Ground-state bootstrap of a Fermi–Pasta–Ulam–Tsingou chain with fixed ends

On the whole of ℝ², with ħ = 1, H = ½(p_x² + p_y²) + V and
  V = 0.5[x² + (y − x)² + y²] + 0.5[x⁴ + (y − x)⁴ + y⁴].
Bound the ground energy E₀ on both sides.

Bounds, including derived ones, are rounded outwards (lower ones down, upper ones up). Widths and growth factors come from the printed numbers, and keep two significant digits.

Expanded, V = x⁴ − 2x³y + 3x²y² − 2xy³ + y⁴ + x² − xy + y². The ground state is invariant under (x, y) → (−x, −y) and (x, y) → (y, x). The partial derivatives of V are
  V_x = 4x³ − 6x²y + 6xy² − 2y³ + 2x − y
  V_y = −2x³ + 6x²y − 6xy² + 4y³ − x + 2y
Stationarity, ⟨[H, O]⟩ = 0, gives
  O = xp_x: ⟨p_x²⟩ = 4⟨x⁴⟩ − 6⟨x³y⟩ + 6⟨x²y²⟩ − 2⟨xy³⟩ + 2⟨x²⟩ − ⟨xy⟩
So E₀ = ⟨ε⟩, with ε = 3x⁴ − 6x³y + 9x²y² − 6xy³ + 3y⁴ + 2x² − 2xy + 2y².

Every state has ⟨O†O⟩ ≥ 0, and the ground state also has ⟨O†[H, O]⟩ ≥ 0, as O cannot lower its energy. For O = ∂_x + W, with a polynomial W, these are ⟨P⟩ ≥ 0 and ⟨N⟩ ≥ 0, where
  P = xV_x + W² − W_x, N = ½V_xx − 2WV_x + 0.5|∇W|², and likewise in the other variables.

From below:
  O = ∂_x + 1.9x − 0.5y: P₁ = 4x⁴ − 6x³y + 6x²y² − 2xy³ + 5.61x² − 2.9xy + 0.25y² − 1.9
  O = ∂_y − 0.5x + 1.9y: P₂ = −2x³y + 6x²y² − 6xy³ + 4y⁴ + 0.25x² − 2.9xy + 5.61y² − 1.9
  ε − 0.5P₁ − 0.5P₂ = x⁴ − 2x³y + 3x²y² − 2xy³ + y⁴ − 0.93x² + 0.9xy − 0.93y² + 1.9
This equals 1.66 + vᵀGv, where the positive pivots of G's Gaussian elimination show that it is a sum of squares:
  v = (y², xy, x², 1), G = [1, −1, 0.96, −0.465; −1, 1.08, −1, 0.45; 0.96, −1, 1, −0.465; −0.465, 0.45, −0.465, 0.24], pivots ≈ 1.0, 0.080, 0.058, 0.0093
Hence E₀ ≥ 1.66.

From above:
  O = ∂_x + 2.6x − 0.2y: N₃ = −20.8x⁴ + 32.8x³y − 33.6x²y² + 12.8xy³ − 0.8y⁴ − 4.4x² + 2.6y² + 4.4
  O = ∂_y − 0.2x + 2.6y: N₄ = −0.8x⁴ + 12.8x³y − 33.6x²y² + 32.8xy³ − 20.8y⁴ + 2.6x² − 4.4y² + 4.4
  −ε − 0.2N₃ − 0.2N₄ = 1.32x⁴ − 3.12x³y + 4.44x²y² − 3.12xy³ + 1.32y⁴ − 1.64x² + 2xy − 1.64y² − 1.76
This equals −2.3 + vᵀGv:
  v = (y², xy, x², 1), G = [1.32, −1.56, 1.25, −0.82; −1.56, 1.94, −1.56, 1; 1.25, −1.56, 1.32, −0.82; −0.82, 1, −0.82, 0.54], pivots ≈ 1.3, 0.096, 0.065, 0.016
Hence E₀ ≤ 2.3.

Give weight 1 to x and y and weight 2 to each momentum. Both conditions, for all O up to a total weight, and stationarity, for products of two such O, form a semidefinite program in the moments. Its least and greatest ⟨H⟩ bound E₀, and its duals are checked exactly. The width between the bounds is relative to the zero-point energy, E₀ − min V ≈ 1.88.

constraints | free moments | lower | upper | width | seconds
⟨V⟩ with position moments only | 5 | 0 | none | — | 0.02
weight 2, without ⟨O†[H, O]⟩ ≥ 0 | 5 | 1.68 | none | — | 0.03
weight 2 (8 operators) | 5 | 1.68 | 2.19 | 0.27 | 0.05
weight 3 (16 operators) | 10 | 1.88217 | 1.895 | 0.0068 | 0.07
weight 4 (30 operators) | 16 | 1.8831645 | 1.883230 | 3.5×10⁻⁵ | 0.1
weight 5 (50 operators) | 25 | 1.88316624 | 1.88316629 | 2.7×10⁻⁸ | 0.3

Trial states give E₀ ≤ 2.00 (Hartree product) and E₀ ≤ 1.88316625 (44 oscillator states a variable). The bootstrap's upper bound passes the first at weight 3.

With constraints left out at weight 4, each bound's distance from the opposite end of the best interval, [1.88316624, 1.88316625], grows by the factor in brackets:

restriction | lower | upper
momenta appear in no product | 1.8789 (×2400) | 2.19 (×4800)
no product of two momenta | 1.883140 (×15) | 1.883240 (×1.2)
no O above weight 2 mixes variables | 1.8747 (×4800) | 1.902 (×300)
⟨O†O⟩ only without momenta | 1.789 (×54000) | 1.8873 (×65)
⟨O†O⟩ only to weight 3 | 1.88282 (×200) | 1.8857 (×40)

The same constraints bound other means. The further columns are uncertified.

mean of | certified at weight 4 | a loose optimum at weight 2, without ⟨O†[H, O]⟩ ≥ 0 | Hartree product state
x² | [0.24828, 0.24834] | 0.2808 | 0.21
xy | [0.07419, 0.07423] | 0.075 | 0 within 10⁻⁴
x⁴ | [0.17553, 0.17557] | 0.1323 | 0.13
p_x² | [1.11462, 1.11470] | 0.96 | 1.19

The loose optimum has ⟨x⁴⟩/⟨x²⟩² = 1.68, while the true ratio is in [2.846, 2.849]. The covariance of x and y is in [0.07419, 0.07423], so they are correlated. O = x + y − 0.04x³ − 0.03x²y − 0.03xy² − 0.04y³ has zero mean, ⟨O[H, O]⟩ ≤ 0.921 and ⟨O²⟩ ≥ 0.5952, so E₁ − E₀ ≤ 1.548 (diagonalization gives 1.547).